Building a superpotential for the Cornell potential for bottomonium, one function at a time

In the continuum in three dimensions, H = −0.2∇² + V(r), in GeV and GeV⁻¹, for two quarks of mass 5, with V(r) = −0.4/r + 0.15r. Bound the lowest level E with ℓ = 2 and with ℓ = 4 by factorizing H. Errors are relative to the kinetic energy.

Bounds are rounded outwards (lower ones down, upper ones up). Errors come from the printed numbers, unless stated otherwise.

For ℓ = 2 and any φ(r), let A = d/dr − 3/r + φ. On reduced radial functions H = 0.2A†A + L, where L = V + 0.2(φ′ + 6φ/r − φ²), so E ≥ inf L (Barta), as A†A ≥ 0. If the solution of Au = 0 has a finite norm and energy, it gives the upper bound ⟨L⟩. Maximizing inf L is a convex problem. Of 32 candidate terms, each step adds the one that does best and can be rounded and proved in interval arithmetic, with near ties going to the shorter formula. A few of the others, picked by rank, are compared with it, using unrounded and uncertified optima. The tables give each step's bounds, L at a few radii, and the time to round and prove the lower bound. Errors are measured from the middle of the node count's interval.

1. Alone, √(0.5 + r) leaves an error of 4.6%. Using a constant instead would make it 4.0 times as large, and using 1/(10 + r) instead would make it 5.5 times as large. With φ = 0.66√(0.5 + r), L = −0.4/r − 0.04356 + 0.06288r + 0.792√(0.5 + r)/r + 0.066/√(0.5 + r) ≥ 0.539, tightest at r ≈ 2.7. Here u = r³ exp(−0.44(0.5 + r)^(3/2)).
2. Adding r/√(100 + r²) removes 97% of the error. That gain would be 88% as large with r/(4 + r²), 55% with a constant and under 1% with 1/r. With φ = 0.472√(0.5 + r) + 1.254r/√(100 + r²), L = −0.4/r − 0.0222784 + 0.1054432r + 0.5664√(0.5 + r)/r + 0.0472/√(0.5 + r) − 0.2367552r√(0.5 + r)/√(100 + r²) + 1.7556/√(100 + r²) − 0.3145032r²/(100 + r²) − 0.2508r²/(100 + r²)^(3/2) ≥ 0.55186, tightest at r ≈ 2.2. Here u = r³ exp(−118(0.5 + r)^(3/2)/375 − 1.254√(100 + r²)).
3. Adding r e^(−2r) removes 65% of the error. That gain would be 94% as large with r/√(0.25 + r²), 3.3% with √(5 + r) and under 1% with 1/r. With φ = 0.474√(0.5 + r) + 1.2411r/√(100 + r²) − 0.058r e^(−2r), φ′ = 0.237/√(0.5 + r) + 124.11/(100 + r²)^(3/2) + 0.058(2r − 1)e^(−2r) and L ≥ 0.55208, tightest at r ≈ 2.3 and 4.2.
4. Adding r/√(0.25 + r²) removes 66% of the error. That gain would be 93% as large with e^(−2r). With φ = 0.56√(0.5 + r) + 0.99r/√(100 + r²) − 0.0523r e^(−2r) − 0.0902r/√(0.25 + r²), φ′ = 0.28/√(0.5 + r) + 99/(100 + r²)^(3/2) + 0.0523(2r − 1)e^(−2r) − 0.1804/(1 + 4r²)^(3/2) and L ≥ 0.552156, tightest at r ≈ 1.2, 2.2 and 3.9.

A validated node count gives 0.552195901 < E < 0.552195902, with a kinetic energy near 0.289.
step | lower | error | upper | error | L(1) | L(1.9) | L(2.7) | L(3.7) | L(5) | time
1 | 0.539 | 4.6% | 0.55277 | 0.20% | 0.643 | 0.554 | 0.540 | 0.552 | 0.590 | 10 ms
2 | 0.55186 | 0.12% | 0.55219663 | 0.00025% | 0.55787 | 0.55202 | 0.55200 | 0.55209 | 0.55206 | 50 ms
3 | 0.55208 | 0.040% | 0.552195994 | 0.000032% | 0.55320 | 0.55220 | 0.55212 | 0.55214 | 0.55243 | 90 ms
4 | 0.552156 | 0.014% | 0.552195989 | 0.000030% | 0.552298 | 0.552166 | 0.552172 | 0.552160 | 0.552619 | 0.1 s

Refitting without one term multiplies the final unrounded error by ∞ (√(0.5 + r)), 29 (r/√(100 + r²)), 3.0 (r e^(−2r)) and 2.6 (r/√(0.25 + r²)). At step 4 the dual optimum (uncertified), the lowest-energy distribution that these terms can't rule out, puts probabilities 0.06, 0.56 and 0.38 at r ≈ 1.2, 2.3 and 3.8. Its ⟨r⟩ ≈ 2.80 and ⟨V⟩ ≈ 0.263 compare with the true 2.81 and 0.263.

For ℓ = 4, L = V + 0.2(φ′ + 10φ/r − φ²).

1. Alone, √(1 + r) leaves an error of 4.9%. Using a constant instead would make it 2.6 times as large, and using 1/(10 + r) instead would make it 3.8 times as large. With φ = 0.6√(1 + r), L = −0.4/r − 0.072 + 0.078r + 1.2√(1 + r)/r + 0.06/√(1 + r) ≥ 0.837, tightest at r ≈ 4.0. Here u = r⁵ exp(−0.4(1 + r)^(3/2)).
2. Adding r/√(100 + r²) removes 98% of the error. That gain would be 98% as large with r/(4 + r²). With φ = 0.278√(1 + r) + 1.878r/√(100 + r²), L = −0.4/r − 0.0154568 + 0.1345432r + 0.556√(1 + r)/r + 0.0278/√(1 + r) − 0.2088336r√(1 + r)/√(100 + r²) + 4.1316/√(100 + r²) − 0.7053768r²/(100 + r²) − 0.3756r²/(100 + r²)^(3/2) ≥ 0.85391, tightest at r ≈ 3.0 and 4.7. Here u = r⁵ exp(−139(1 + r)^(3/2)/750 − 1.878√(100 + r²)).
3. Adding e^(−0.1r) removes 65% of the error. That gain would be 95% as large with a constant. With φ = 0.618√(1 + r) + 0.585r/√(100 + r²) − 0.4178e^(−0.1r), φ′ = 0.309/√(1 + r) + 58.5/(100 + r²)^(3/2) + 0.04178e^(−0.1r) and L ≥ 0.85412, tightest at r ≈ 2.7 and 4.5.

A validated node count gives 0.854235403 < E < 0.854235404, with a kinetic energy near 0.355.
step | lower | error | upper | error | L(2) | L(3) | L(4) | L(5) | L(7) | time
1 | 0.837 | 4.9% | 0.8557 | 0.41% | 0.958 | 0.859 | 0.838 | 0.850 | 0.923 | 10 ms
2 | 0.85391 | 0.092% | 0.8542382 | 0.00079% | 0.85684 | 0.85391 | 0.85404 | 0.85397 | 0.86135 | 50 ms
3 | 0.85412 | 0.033% | 0.85423591 | 0.00014% | 0.85447 | 0.85414 | 0.85415 | 0.85417 | 0.85743 | 90 ms

These factorizations alone put the excitation energy between 0.30192 and 0.30208.